Is there a gap in a chain that penalizes one entangled pair state?

Each site of an infinite chain has the states |0⟩, |1⟩, |2⟩, and H = Σhᵢ, where hᵢ acts on 2 consecutive sites as P₁ + P₂, with orthogonal projectors on
P₁: 2|02⟩ − 2|10⟩ − |21⟩
P₂: the span of |12⟩, |22⟩
Bound Δ, the infimum of the positive spectrum over all finite defects and domain walls between zero-energy states.

All bounds are rounded outwards (lower ones down, upper ones up). The percentage width comes from the printed bounds, as does the percentage after “at least”, which is rounded down.

Up to period 3, the repeating patterns on which no term acts are 0 and 1.

Upper bounds. H maps a finite defect in such patterns only to other shapes and positions of it, and any positive level among these is at least Δ (z is the Bloch phase per step, tried at ±1). A search of hundreds of defects for low levels gave these examples:
- …111 2 000… cannot move. On it H = 1.
- …000 2 111… and …000 10 111… form a closed class, which travels in steps of 1. On it 9H = [[5−2z−2z⁻¹,−4+2z⁻¹], [−4+2z,4]]. At z = 1 there is 1 zero mode, and the next level is 5/9.
- …000 1 000… reaches more than 1000 shapes. Keeping 3, 10, 40, 200, 1000 of them, always adding the narrowest neighbour (widths up to 2, 4, 5, 8, 16), and minimizing ⟨H²⟩/⟨H⟩, which ignores zero modes, gives Δ ≤ 0.838, 0.693, 0.116, 0.1085, 0.1085.

On 3 sites, h₁+h₂ splits the strings on which it acts into connected classes:
002 010 021 101 211: [[4,−4,−2,0,0], [−4,4,2,0,0], [−2,2,5,−4,−2], [0,0,−4,4,2], [0,0,−2,2,1]]/9, eigenvalues 0 (×3), 7/9, 11/9
012 (and 3 more with this spectrum): 1
020 100 202 210 221: [[4,−4,0,−2,0], [−4,4,0,2,0], [0,0,4,−4,−2], [−2,2,−4,5,2], [0,0,−2,2,10]]/9, characteristic polynomial x²(x − 1)(81x² − 162x + 68), eigenvalues 0 (×2), (9 − √13)/9, 1, (9 + √13)/9
022 102 110 121 212: [[13,−4,0,0,−2], [−4,8,−4,−2,2], [0,−4,4,2,0], [0,−2,2,10,0], [−2,2,0,0,10]]/9, characteristic polynomial (x − 1)(81x⁴ − 324x³ + 416x² − 184x + 16), eigenvalues 0.114, 0.720, 1, 1.28, …
122 (and 1 more with this spectrum): 2

Lower bounds. Let εₘ be the least nonzero level of m consecutive terms with open ends. Terms more than 1 apart commute, so their products are ≥ 0, and ‖h‖ ≤ 1. Squaring the block and adding its translates, as Knabe did, then gives Δ ≥ (mεₘ − 1)/(m − 1), which no length below makes positive. More flexibly, a semidefinite program makes Σᵢⱼhᵢhⱼ/(m − |i − j|) − γΣhᵢ/m + Y⊗1 − 1⊗Y ≥ 0 on the block, where Y acts on the excited states of m − 1 terms, within each class of strings that they connect. Over all translates Y cancels and only distant products are missing, so H² ≥ γH and Δ ≥ γ.
m | largest matrix | εₘ ≥ | in the class of | unknowns in Y | γ | seconds
2 | 5 | 0.1136 | 022 | 3 | fails (≈ −0.52) | 0.02
3 | 15 | 0.1014 | 0020 | 30 | 0.0445 | 0.07
4 | 29 | 0.1007 | 00201 | 222 | 0.0990 | 0.2
5 | 87 | 0.1005 | 002011 | 1535 | 0.1045 | 2
6 | 181 | 0.1004 | 0020111 | – | not run | 0.2

What mattered at m = 5. Each version of that inequality is limited by a worst block state (uncertified), whose products at distance 0, 1, … add up to about the best γ, in units of its energy. With Y = 0 it has 50, 50, <1, ≈0, ≈0% of its energy on successive terms, whereas Y forces equal shares.
version | % of its energy in the leading parts of h | products by distance | γ
Y = 0 | P₁: 64, P₂: 36 | 1.000, −1.111, 0.006, ≈0, ≈0 | none
no products beyond distance 1 | P₁: 66, P₂: 34 | 1.000, −1.087 | none
full | P₁: 64, P₂: 36 | 1.000, −0.951, 0.055, 0.001, 0.0001 | 0.1045

So 0.1045 ≤ Δ ≤ 0.1085, a width of 3.7% of the upper bound. The level ε₆ ≤ 0.1005, with 11, 50, 38, 1, <1, ≈0% of its energy on successive terms, lies at least 3.8% below Δ: the ends put it inside the bulk gap.